Bose–Bose mixture on the chain of linked triangles at filling 1/2 + 1/4

Each site of the infinite chain of linked triangles (each triangle has a base AA and a tip B, and a link joins each base to the next) holds any number of bosons a and b, with n = n_a + n_b. An A site (2/3 of all) has 1 tip bond, 1 base bond and 1 link bond, and a B site has 2 tip bonds.
H = −Σ_tip K_ij − 2 Σ_base K_ij − 0.1 Σ_link K_ij + Σ u_i, with K_ij = a_i†a_j + b_i†b_j + h.c. and u = (3/2)n_a(n_a − 1) + (3/2)n_b(n_b − 1) + ¾n_a n_b.
Bound e, the lowest energy per site at mean density ⟨n_a⟩ = 1/2 and ⟨n_b⟩ = 1/4.

Bounds and percentage ranges are rounded outwards (lower ends down, upper ends up). Gaps and other percentages come from the printed numbers.

Anderson's bound writes H as a sum of overlapping cluster Hamiltonians h, each at least its lowest level. A chemical potential handles the density: replacing u by v = u + 1.5n_a + 2.2n_b shifts e by 1.3. Each h conserves N = Σ n, so small N can be diagonalized (levels at or near the minimum are rounded down, to certified floors). For the tail of large N, h is bounded by a sum of one-site floors, since ±K_ij ≤ n_i + n_j, and minimizing over the composition gives u ≥ (15/16)n² − (3/2)n. Of the coefficients of n_a and n_b, the lower is used for n.
A tip bond, from A to B, has h = −K₁₂ + (10/31)v₁ + ½v₂. On |0, ab⟩, |b, a⟩, |a, b⟩, |ab, 0⟩ it is [2.225, −1, −1, 0; −1, 181/124, 0, −1; −1, 0, 491/310, −1; 0, −1, −1, 89/62]. For N = 0…5 the lowest levels, with their (N_a, N_b), are 0, −0.3919 (1, 0), −0.364 (1, 1), −0.106 (2, 1), 0.579 (2, 2), 1.548 (3, 2). For whole n the floor is (75/248)n² − n ≥ n − 813/248 on A and 0.46875n² − n ≥ n − 2.125 on B, so h ≥ N − 335/62, which is at least 0.5967 from N = 6 on.
A base bond has h = −2K₁₂ + (20/31)(v₁ + v₂). On |a, b⟩, |ab, 0⟩ (symmetrized) it is [74/31, −4; −4, 89/31]. For N = 0…5 the lowest levels, with their (N_a, N_b), are 0, −1.032 (1, 0), −1.3783 (1, 1), −1.319 (2, 1), −0.567 (2, 2), 0.657 (3, 2). For whole n the floor is (75/124)n² − 2n ≥ 2n − 813/124 on each end, so h ≥ 2N − 813/62, which is at least −1.113 from N = 6 on.
A link bond has 0.05 times the h of a base bond.
So e ≥ −1.3 + 2/3 × (−0.3919) + 1/3 × (−1.3783) + 1/3 × (−0.069) ≥ −2.044.

Trial states bound e from above. The best Gutzwiller product of one-site states that was found has probabilities P(0), P(1), … ≈ 0.367, 0.450, 0.158, 0.023, 0.002, <0.001, … with |⟨a⟩| = 0.73 and |⟨b⟩| = 0.53 on A, and 0.525, 0.392, 0.077, 0.006, <0.001, … with |⟨a⟩| = 0.60 and |⟨b⟩| = 0.42 on B. From its unrounded amplitudes, on-site energy 0.322 and hopping −1.997 give e ≤ −1.675. Products of clusters of 2 and 1 sites, holding all the base bonds, give −1.717. Matrix-product states of bond dimension 2, 4 and 8 give −1.778, −1.834 and −1.843.

In the table, a cluster's bonds first have equal weights within a class, each with its share of its ends. Then each u, n_a, n_b and bond gets its own weight. The chemical potential is optimized for every entry. Sectors up to the listed N (lower for a row's smaller clusters) are certified one by one, on symmetric states, which hold the lowest level by Perron–Frobenius. A star is all the bonds at one site. A star's rim is the bonds among its tips. An asterisk means that the tail's floor is reached, so a higher N could do better. Gaps from the reweighted bounds to −1.843 are relative to T = 2.04, the size of the hopping energy in the matrix-product state.
clusters | sites | N ≤ | states in the largest sector | e ≥ (equal) | e ≥ (reweighted) | gap | seconds
bonds | 2, 2, 2 | 18 | 100 | −2.042 | −1.980 | 6.7% | 3
pairs of adjacent bonds of one class + base bonds + link bonds | 3, 2, 2 | 10 | 225 | −1.981 | −1.926 | 4.1% | 1
triangles + link bonds | 3, 2 | 10 | 225 | −1.887 | −1.884 | 2.0% | 0.8
stars | 4, 3 | 15 | 19800 | −1.896 | −1.871* | 1.4% | 49
stars with their rims | 4, 3 | 15 | 19800 | −1.876 | −1.869* | 1.3% | 33

For the stars with their rims, leaving the weights of n, of u or of the bonds unoptimized gives −1.874, −1.873 or −1.872. With all weights free, also making equivalent sites agree on every P(n) up to n = 4 gives −1.867. Thus −1.867 ≤ e ≤ −1.843, and the Gutzwiller bound is too high by 8.2% to 9.5% of T.

With the hopping scaled by s, using reweighted triangles + link bonds:
s | e ≥ | Gutzwiller e ≤
1/4 | −0.378 | −0.278
1/2 | −0.862 | −0.708
3/4 | −1.369 | −1.182
5/4 | −2.403 | −2.179
3/2 | −2.925 | −2.688
2 | −3.972 | −3.718
As e is concave in s, the true hopping energy at s = 1 is at least (−3.972 + 1.843)/1 = −2.129 and at most (−1.843 + 0.862)/0.5 = −1.962.